Handy–Bessis bounds for the well x¹² − 2x⁸ + 5x⁶ + 3x²

A particle on the whole line has H = ½p² + V, with V = x¹² − 2x⁸ + 5x⁶ + 3x² and ħ = m = 1. Bound the lowest level, E₀.

Bounds, including derived ones, are rounded outwards (lower ones down, upper ones up). Widths come from the printed numbers.

The lowest state has no node, so μₜ = ∫xᵗψ dx are the moments of a positive measure. For a test function h, (H − E)h = R with
  R = −0.5h″ + (x¹² − 2x⁸ + 5x⁶ + 3x² − E)h.
At E = E₀, ∫Rψ dx = 0. Taking h = xᵗ for even t gives
  μₜ₊₁₂ − 2μₜ₊₈ + 5μₜ₊₆ + 3μₜ₊₂ − Eμₜ − 0.5t(t − 1)μₜ₋₂ = 0
With μ₀ = 1, in terms of E, μ₂, μ₄, μ₆, μ₈ and μ₁₀,
  μ₁₂ = E − 3μ₂ − 5μ₆ + 2μ₈
  μ₁₄ = 1 + Eμ₂ − 3μ₄ − 5μ₈ + 2μ₁₀
  μ₁₆ = 2E + Eμ₄ − 13μ₆ + 4μ₈ − 5μ₁₀
  μ₁₈ = 2 − 5E + 15μ₂ + 2Eμ₂ + 9μ₄ + 25μ₆ + Eμ₆ − 23μ₈ + 4μ₁₀
  μ₂₀ = −5 + 4E − 5Eμ₂ + 15μ₄ + 2Eμ₄ + 2μ₆ + 33μ₈ + Eμ₈ − 23μ₁₀

Their Hankel matrix must be positive. For instance,
  μ₈μ₁₂ − μ₁₀² = Eμ₈ − μ₁₀² − 3μ₂μ₈ − 5μ₆μ₈ + 2μ₈² ≥ 0
  μ₁₀μ₁₄ − μ₁₂² = −E² + μ₁₀ + 6Eμ₂ + 10Eμ₆ − 4Eμ₈ + 2μ₁₀² + Eμ₁₀μ₂ − 3μ₁₀μ₄ − 5μ₁₀μ₈ − 9μ₂² − 30μ₂μ₆ + 12μ₂μ₈ − 25μ₆² + 20μ₆μ₈ − 4μ₈² ≥ 0
Where that fails, some h has R > 0, which the integral above forbids at E₀. At E = 1,
  h = x⁴ − 3x² + 2.8
  h″ = 12x² − 6
  R = x¹⁶ − 3x¹⁴ + 0.8x¹² + 11x¹⁰ − 20.6x⁸ + 17x⁶ − 10x⁴ + 5.4x² + 0.2
R is positive, with minimum 0.20 at x = 0. As h > 0 too, the local energy E + R/h exceeds E, and E₀ > 1 (Barta).
At E = 1.53,
  h = x⁶ − 5x⁴ + 9.5x² − 6.4
  h″ = 30x⁴ − 60x² + 19
  R = x¹⁸ − 5x¹⁶ + 7.5x¹⁴ + 8.6x¹² − 44x¹⁰ + 63.3x⁸ − 48.53x⁶ + 21.15x⁴ − 3.735x² + 0.292
R is positive, with minimum 0.072 at x ≈ ±0.379. Here h changes sign at x ≈ ±1.23. Kept only where h < 0, so that hR < 0, the test function is a trial state of energy below E, so E₀ < 1.53.
The table has the best bounds found as more moments are used, each with an exactly checked h. Diagonalization guides the search for E. The interval's width is relative to the first excitation energy, E₁ − E₀ ≈ 3.43.

moments up to | largest parity block | E₀ | width | seconds
x¹² | 4 | ≥ −0.1 | — | 0.03
x¹⁴ | 4 | ≥ −0.1 | — | 0.03
x¹⁶ | 5 | ≥ 1.18 | — | 0.03
x²⁰ | 6 | [1.447, 1.507] | 0.017 | 0.05
x²⁴ | 7 | [1.4550, 1.468] | 0.0038 | 0.06
x²⁸ | 8 | [1.4592, 1.4627] | 0.0010 | 0.07
x³² | 9 | [1.45979, 1.45999] | 5.8×10⁻⁵ | 0.09
x⁴⁰ | 11 | [1.4599291, 1.4599324] | 9.6×10⁻⁷ | 0.1

Any positive factor may multiply both the measure and the test function, which changes the recursion. With moments up to x²⁰, and factors scaled to the diagonalized state's size:

factor | E₀ | width
exp(−0.7x²) | [1.449, 1.479] | 0.0087
exp(−2x²) | [1.441, 1.466] | 0.0073
exp(−4x²) | [1.443, 1.55] | 0.031
exp(−x⁴) | [1.40, 1.62] | 0.064
exp(−2x⁴) | [−13.1, 1.69] | 4.3
exp(−6x⁴) | ≤ 2.2 | —

With the factor exp(−2x²),
  R = −0.5h″ + 4xh′ + (x¹² − 2x⁸ + 5x⁶ − 5x² + 2 − E)h
  μₜ₊₁₂ − 2μₜ₊₈ + 5μₜ₊₆ − 5μₜ₊₂ + [2(2t + 1) − E]μₜ − 0.5t(t − 1)μₜ₋₂ = 0
At E = 1.43,
  h = x⁸ − 4x⁶ + 7x² + 12.6
  h′ = 8x⁷ − 24x⁵ + 14x
  h″ = 56x⁶ − 120x⁴ + 14
  R = x²⁰ − 4x¹⁸ − 2x¹⁶ + 20x¹⁴ − 7.4x¹² − 19x¹⁰ + 62.37x⁸ − 63.28x⁶ + 25x⁴ − 3.01x² + 0.182
R is positive, with minimum 0.071 at x ≈ ±0.290. Also h > 0, so E₀ > 1.43.
At E = 1.47,
  h = x⁶ + 0.2x⁴ − 1.8x² − 3.39
  h′ = 6x⁵ + 0.8x³ − 3.6x
  h″ = 30x⁴ + 2.4x² − 3.6
  R = x¹⁸ + 0.2x¹⁶ − 3.8x¹⁴ + 1.21x¹² + 4.6x¹⁰ − 7.22x⁸ + 6.58x⁶ − 2.694x⁴ + 0.396x² + 0.0033
R is positive, with minimum 0.0033 at x = 0. Here h changes sign at x ≈ ±1.35, so E₀ < 1.47.

moments up to | E₀ with this factor | width | seconds
x¹² | ≥ −0.2 | — | 0.03
x¹⁴ | [1.36, 2.5] | 0.33 | 0.04
x¹⁶ | [1.36, 1.62] | 0.076 | 0.04
x²⁰ | [1.441, 1.466] | 0.0073 | 0.05
x²⁴ | [1.4590, 1.4639] | 0.0014 | 0.06
x²⁸ | [1.4590, 1.46017] | 3.4×10⁻⁴ | 0.07
x³² | [1.45987, 1.46008] | 6.1×10⁻⁵ | 0.09
x⁴⁰ | [1.4599277, 1.4599341] | 1.9×10⁻⁶ | 0.1

Together, these bounds put E₀ in [1.4599291, 1.4599324].

Perturbation theory about the oscillator 8x², whose lowest state is exp(−2x²), multiplies that state by 1 + h₁ + h₂ + …, with
  h₁ = (1927275x² − 707100x⁴ − 754240x⁶ + 55680x⁸ − 135168x¹⁰ − 81920x¹²)/3932160
Its partial sums, of the terms as rounded, compare with the best bounds on E₀ as follows.

order | energy term | sum | (sum − nearer bound)/(E₁ − E₀)
0 and 1 | ≈ 1.5099 | 1.5099 | 0.015
2 | ≈ −0.2054 | 1.3045 | −0.045
3 | ≈ 11.3016 | 12.6061 | 3.2
4 | ≈ −3903.8014 | −3891.1953 | −1100

Let E* be the lowest level for odd states. With test functions x exp(−2x²) h,
  R = −0.5h″ + (4x − x⁻¹)h′ + (x¹² − 2x⁸ + 5x⁶ − 5x² + 6 − E)h
  μₜ₊₁₂ − 2μₜ₊₈ + 5μₜ₊₆ − 5μₜ₊₂ + [2(2t + 3) − E]μₜ − 0.5t(t + 1)μₜ₋₂ = 0
  μ₁₂ = −6 + E + 5μ₂ − 5μ₆ + 2μ₈
  μ₁₄ = 3 − 14μ₂ + Eμ₂ + 5μ₄ − 5μ₈ + 2μ₁₀
  μ₁₆ = −12 + 2E + 20μ₂ − 22μ₄ + Eμ₄ − 5μ₆ + 4μ₈ − 5μ₁₀
At E = 4.82,
  h = x⁸ − 3.3x⁶ + 2.6x² + 8
  h′ = 8x⁷ − 19.8x⁵ + 5.2x
  h″ = 56x⁶ − 99x⁴ + 5.2
  R = x²⁰ − 3.3x¹⁸ − 2x¹⁶ + 14.2x¹⁴ − 8.5x¹² − 10.2x¹⁰ + 46.68x⁸ − 79.094x⁶ + 56.3x⁴ − 16.132x² + 1.64
R is positive, with minimum 0.061 at x ≈ ±0.505. Also h > 0, so E* > 4.82.
At E = 4.98,
  h = x⁶ + 2x⁴ − 2.8x² − 7
  h′ = 6x⁵ + 8x³ − 5.6x
  h″ = 30x⁴ + 24x² − 5.6
  R = x¹⁸ + 2x¹⁶ − 4.8x¹⁴ − 6x¹² + 15.6x¹⁰ − 5x⁸ − 19.98x⁶ + 27.04x⁴ − 10.256x² + 1.26
R is positive, with minimum 0.062 at x ≈ ±0.522. Here h changes sign at x ≈ ±1.33, so E* < 4.98.
Moments up to x⁴⁰ put E* in [4.885296, 4.885325], and E* − E₀ in [3.4253636, 3.4253959].